Weighted Anderson clusters for the spin-½ Heisenberg four-leg tube

Each cell n ∈ ℤ has spins aₙ, bₙ, cₙ and dₙ of length ½ (ħ = 1), and

H = Σₙ [−aₙ·aₙ₊₁ − bₙ·bₙ₊₁ − cₙ·cₙ₊₁ − dₙ·dₙ₊₁ + aₙ·bₙ + aₙ·cₙ + bₙ·dₙ + cₙ·dₙ].

Bound the ground-state energy per cell, e, by sharing each coupling among its copies in a finite cluster, equally and then optimally.

Gaps and percentage ranges come from the printed, rounded bounds, and the ranges are rounded outwards (lower ends down, upper ends up).

If the translates of K add up to H, then e is at least K's lowest level. All bounds are verified and rounded outwards. On the consecutive sites b₁, c₁, d₁, a₂, b₂, c₂, d₂, a₃ (written b₁…a₃), equal shares give

K = −a₂·a₃ − b₁·b₂ − c₁·c₂ − d₁·d₂ + a₂·b₂ + a₂·c₂ + (1/2) (b₁·d₁ + b₂·d₂ + c₁·d₁ + c₂·d₂).

The sectors of K begin at −2.675 for total spin 0 (14 multiplets), −2.532 for 1 (28), −2.048 for 2 (20), −1.310 for 3 (7) and 0 for 4 (1). So e ≥ −2.675.

The lowest multiplet has ⟨b₁·d₁⟩ = −0.46 and ⟨b₂·d₂⟩ = −0.40; ⟨c₁·d₁⟩ = −0.46 and ⟨c₂·d₂⟩ = −0.40. To first order, moving part of a positive coupling to a copy with a higher mean raises the level. Optimizing and rounding gives

K = −a₂·a₃ − b₁·b₂ − c₁·c₂ − d₁·d₂ + a₂·b₂ + a₂·c₂ + b₂·d₂ + c₂·d₂.

The sectors of K begin at −2.6474 for total spin 0, −2.560 for 1, −2.367 for 2, −1.618 for 3 and 0 for 4. The lowest is a root of λ⁴ − λ³ − 10λ² + 4λ + 13. So e ≥ −2.648.

Matrix-product states of bond dimension χ give e ≤ −2.259 (χ = 2), −2.419 (χ = 4), −2.458 (χ = 8), −2.469 (χ = 16) and −2.471 (χ = 32 to 48). For 10 of the 24 clusters tried, picked by their results, the table has the lower bound with equal shares, that level's total spin, and the bound with optimized shares. A gap is the distance to −2.471 as a fraction of |e| ≈ 2.471.

cluster | spins | states | equal shares | total spin | gap | optimized | gap | time
a₁…d₂ | 8 | 256 | −2.648 | 0 | 7.2% | −2.648 | 7.2% | 0.02 s
a₁…a₃ | 9 | 512 | −2.599 | ½ | 5.2% | −2.589 | 4.8% | 0.1 s
a₁…b₃ | 10 | 1024 | −2.658 | 0 | 7.6% | −2.576 | 4.2% | 0.1 s
b₁…c₃ | 10 | 1024 | −2.599 | 1 | 5.2% | −2.567 | 3.9% | 0.1 s
c₁…d₃ | 10 | 1024 | −2.658 | 0 | 7.6% | −2.576 | 4.2% | 0.1 s
d₁…a₄ | 10 | 1024 | −2.563 | 1 | 3.7% | −2.557 | 3.5% | 0.1 s
a₁…c₃ | 11 | 2048 | −2.580 | ½ | 4.4% | −2.551 | 3.2% | 0.2 s
a₁…d₃ | 12 | 4096 | −2.577 | 0 | 4.3% | −2.550 | 3.2% | 2 s
d₁…d₄ | 13 | 8192 | −2.549 | ½ | 3.2% | −2.529 | 2.3% | 0.9 s
d₁…a₅ | 14 | 16384 | −2.529 | 1 | 2.3% | −2.517 | 1.9% | 2 s

So −2.517 ≤ e ≤ −2.471. The lower bound comes from the row d₁…a₅, whose shares are listed below. On a₁…c₃ optimizing gains 0.029. With the rest kept equal, reweighting aₙ·aₙ₊₁, bₙ·bₙ₊₁ and cₙ·cₙ₊₁ alone recovers 0.5% of the unrounded gain; aₙ·bₙ, aₙ·cₙ, bₙ·dₙ and cₙ·dₙ alone, 94% (separate gains need not add up).

On d₁…a₅, the rounded shares below, listed from left to right, prove e ≥ −2.517. At the optimum, some state of the lowest level gives all copies of a term one mean. The means are uncertified.

term | copies' means at equal shares | new shares | common mean at the optimum | trial state
aₙ·aₙ₊₁ | 0.20, 0.21, 0.20 | −0.26, −0.45, −0.29 | 0.204 | 0.190
bₙ·bₙ₊₁ | 0.21, 0.21 | −0.5, −0.5 | 0.205 | 0.190
cₙ·cₙ₊₁ | 0.21, 0.21 | −0.5, −0.5 | 0.204 | 0.190
dₙ·dₙ₊₁ | 0.20, 0.21, 0.20 | −0.29, −0.45, −0.26 | 0.204 | 0.190
aₙ·bₙ | −0.44, −0.41, −0.42 | 0.18, 0.55, 0.27 | −0.425 | −0.428
aₙ·cₙ | −0.44, −0.41, −0.42 | 0.18, 0.55, 0.27 | −0.425 | −0.428
bₙ·dₙ | −0.42, −0.41, −0.44 | 0.27, 0.55, 0.18 | −0.425 | −0.428
cₙ·dₙ | −0.42, −0.41, −0.44 | 0.27, 0.55, 0.18 | −0.425 | −0.428

The classical energy is −2, so fluctuations deepen it by 23.5 to 25.9%. Linear spin-wave theory gives −2.3634, above [−2.517, −2.471].

With coupling J on aₙ·bₙ, aₙ·cₙ, bₙ·dₙ and cₙ·dₙ, the cluster b₁…a₃ has these rounded best shares. The upper bounds use χ ≤ 16.

J | equal-share bound | shares of bₙ·dₙ | cₙ·dₙ | e ≥ | e ≤
0.25 | −1.392 | 0, 0.25 | 0, 0.25 | −1.387 | −1.307
0.5 | −1.806 | 0, 0.5 | 0, 0.5 | −1.793 | −1.663
1.5 | −3.578 | 0, 1.5 | 0, 1.5 | −3.542 | −3.357
2 | −4.503 | 0, 2 | 0, 2 | −4.464 | −4.287